A lower bound worked in full for HPF with P–F at 2.3 Å, (3e, 3o)

The model geometry is Cs, with these bond lengths in Å: P–F 1.62; P–H 1.44. Angle: H–P–F 96°. From there P–F is set to 2.3 Å, the pieces moving rigidly. H is the Coulomb Hamiltonian of 3 electrons in the 3 natural orbitals of a ²A″ CASSCF/def2-SVP solution, with 11 inner orbitals (9 a′, 2 a″) kept full.

Orbitals (Cs labels; main atomic weights):
1 (a′): σ(P–F); F 2p 68%, P 3p 32%
2 (a″): P 3pπ
3 (a′): σ*(P–F); P 3p 64%, F 2p 30%

With E_pq = Σ_σ a†_pσ a_qσ, and leaving out the constant energy of the nuclei and inner orbitals, H = Σ h_pq E_pq + ½ Σ (pq|rs)(E_pq E_rs − δ_qr E_ps). The integrals below, rounded to whole millihartrees (mEh), define this finite model, whose lower bounds say nothing about the continuum. Those not related to them by permutation symmetry are zero.
h₁₁ = −1324, h₂₂ = −950, h₃₃ = −1027, h₁₃ = 151
(11|11) = 566, (22|22) = 429, (33|33) = 482, (11|22) = 275, (11|33) = 497, (22|33) = 327
(12|12) = 8, (13|13) = 205, (23|23) = 17
(11|13) = −182, (12|23) = 10, (13|22) = 73, (13|33) = −100

Enclose its lowest doublet energy E by a trial state and a certificate short enough to check.

Energy bounds are rounded outwards (lower ones down, upper ones up), and floors on eigenvalues and the certificate's constant are rounded down. Gaps come from the printed energies.

The determinant Φ with occupations |210⟩ has E₀ = 2h₁₁ + h₂₂ + (11|11) + 2(11|22) − (12|12) = −2490. These orthogonal functions have its spin:
E₃₁²Φ/2, with coupling to Φ (13|13) = 205, lies −2h₁₁ + 2h₃₃ − (11|11) + (33|33) − 2(11|22) + 2(22|33) + (12|12) − (23|23) = 605 above it
On Φ and these, H − E₀ has the lower triangle [0; 205, 605]. The coefficients 1, −0.31 give E ≤ −2490 − 68.9595/1.0961 ≤ −2552.91. Full CI, which is numerically exact, gives E ≤ −2554.384, so the correlation energy E₀ − E is 64.384 mEh.

On 3 electrons, H is a sum over pairs of K = (h + h′)/2 + v, where h and h′ act on the pair's two electrons and v is their repulsion. A doublet has on average 1.5 singlet and 1.5 triplet pairs. Each costs at least K's lowest eigenvalue for its spin (the D condition). The normalized pair 11 has 2×(−1324)/2 + 566 = −758.0, and 12 has (−1324 − 950)/2 + 275 ± 8. Here are K's blocks, as rounded lower triangles, each with a floor on its eigenvalues that was proved by exact elimination.
Singlet 11, 13, 22, 33: [−758.0; −150.6, −473.5; 8.0, 14.1, −521.0; 205.0, −34.6, 17.0, −545.0] ≥ −912.1
Singlet 12, 23: [−854.0; 158.5, −644.5] ≥ −939.3
Triplet 12, 23: [−870.0; −138.5, −678.5] ≥ −942.7
Triplet 13: −883.5
So E ≥ −1.5×939.3 − 1.5×942.7 = −2823.0, a gap of 417% of the correlation energy.

Holes give the Q condition. The full shell has the Fock elements F₁₁ = −1324 + 566 + 2×275 − 8 + 2×497 − 205 = 573, F₂₂ = −950 + 429 + 2×275 − 8 + 2×327 − 17 = 658, F₃₃ = −1027 + 482 + 2×497 − 205 + 2×327 − 17 = 881 and F₁₃ = 5, and the energy tr(h + F) = −1189. Its 3 holes have −F for h and the same repulsion, and form 1.5 singlet and 1.5 triplet pairs.
Singlet 11, 13, 22, 33: [−7.0; −260.9, −25.0; 8.0, 14.1, −229.0; 205.0, −145.0, 17.0, −399.0] ≥ −490.5
Singlet 12, 23: [−332.5; 80.5, −425.5] ≥ −472.0
Triplet 12, 23: [−348.5; −60.5, −459.5] ≥ −486.2
Triplet 13: −435.0
So E ≥ −1189 − 1.5×490.5 − 1.5×486.2 ≥ −2654.1, a gap of 155%.

Subtracting squares first does better. Let γ_pq = ⟨E_pq⟩ and Γ_pq,rs = Σ_στ ⟨a†_pσ a†_qτ a_sτ a_rσ⟩ = Γ_qp,sr = Γ_rs,pq in a real state, so that ⟨H⟩ = Σ h_pq γ_pq + ½ Σ (pr|qs) Γ_pq,rs. ‖B‖² is ⟨B†B⟩ summed over any spin components, P†_pq = a†_p↑a†_q↓ + a†_q↑a†_p↓ (one term if p = q), and σ_pq = a†_p σ a_q with Pauli's matrices.
s₁ = ‖P†₁₁ − 0.92P†₁₃ + 0.31P†₃₃‖² = 2.7889 − 1.8464γ₁₁ − 0.9425γ₃₃ + 2.4104γ₁₃ + 0.5Γ₁₁,₁₁ + 0.8464Γ₁₃,₁₃ + 0.8464Γ₁₃,₃₁ + 0.04805Γ₃₃,₃₃ − 1.84Γ₁₁,₁₃ + 0.31Γ₁₁,₃₃ − 0.5704Γ₁₃,₃₃
s₂ = ‖P†₂₂‖² = 1 − γ₂₂ + 0.5Γ₂₂,₂₂
s₃ = ‖σ₁₃ + 0.31σ₃₃ − 0.3σ₃₁ − 0.13σ₂₂‖² = 0.27γ₁₁ + 0.0507γ₂₂ + 3.2883γ₃₃ − 0.558γ₁₃ − 2.18Γ₁₃,₁₃ − 1.09Γ₁₃,₃₁ − 0.0507Γ₂₂,₂₂ + 0.0806Γ₂₃,₂₃ + 0.1612Γ₂₃,₃₂ − 0.2883Γ₃₃,₃₃ + 1.8Γ₁₁,₃₃ + 0.364Γ₁₂,₂₃ + 0.182Γ₁₂,₃₂ − 1.302Γ₁₃,₃₃

In ⟨H⟩ − 250.7s₁ − 121.4s₂ − 53.9s₃, these coefficients change:
constant: −2.7889×250.7 − 121.4 ≥ −820.58
γ₁₁: −1324 + 1.8464×250.7 − 0.27×53.9 ≈ −875.66
γ₂₂: −950 + 121.4 − 0.0507×53.9 ≈ −831.33
γ₃₃: −1027 + 0.9425×250.7 − 3.2883×53.9 ≈ −967.95
γ₁₃: 302 − 2.4104×250.7 + 0.558×53.9 ≈ −272.21
Γ₁₁,₁₁: 283 − 0.5×250.7 = 157.65
Γ₁₃,₁₃: 497 − 0.8464×250.7 + 2.18×53.9 ≈ 402.31
Γ₁₃,₃₁: 205 − 0.8464×250.7 + 1.09×53.9 ≈ 51.56
Γ₂₂,₂₂: 214.5 − 0.5×121.4 + 0.0507×53.9 ≈ 156.53
Γ₂₃,₂₃: 327 − 0.0806×53.9 ≈ 322.66
Γ₂₃,₃₂: 17 − 0.1612×53.9 ≈ 8.31
Γ₃₃,₃₃: 241 − 0.04805×250.7 + 0.2883×53.9 ≈ 244.49
Γ₁₁,₁₃: −364 + 1.84×250.7 ≈ 97.29
Γ₁₁,₃₃: 205 − 0.31×250.7 − 1.8×53.9 ≈ 30.26
Γ₁₂,₂₃: 20 − 0.364×53.9 ≈ 0.38
Γ₁₂,₃₂: 146 − 0.182×53.9 ≈ 136.19
Γ₁₃,₃₃: −200 + 0.5704×250.7 + 1.302×53.9 ≈ 13.18
Sharing each, unrounded, among its equal moments gives new integrals, and a new K.
Singlet 11, 13, 22, 33: [−560.36; −27.45, −467.94; 8.00, 14.14, −518.27; 30.26, −86.92, 17.00, −478.97] ≥ −570.51
Singlet 12, 23: [−570.50; 0.23, −568.68] ≥ −570.53
Triplet 12, 23: [−586.50; 0.15, −585.30] ≥ −586.52
Triplet 13: at least −571.06
So E ≥ −820.58 − 1.5×570.53 − 1.5×586.52 ≥ −2556.16, a gap of 2.8%, and with the short trial state −2556.16 ≤ E ≤ −2552.91.

What each square buys, with the weights optimized afresh each time:
square | E ≥ with those up to it | E ≥ with all but it
s₁ | −2594.3 | −2796
s₂ | −2585.1 | −2594.3
s₃ | −2556.2 | −2585.1

A semidefinite program over all squares of aa, a†a† and a†a (DQG) certifies −2555.354 (a gap of 1.5%, in 0.02 s). Adding T1 and T2′, the sums of two squares of cubic operators whose three-electron terms cancel, gives −2554.385 (exact but for rounding).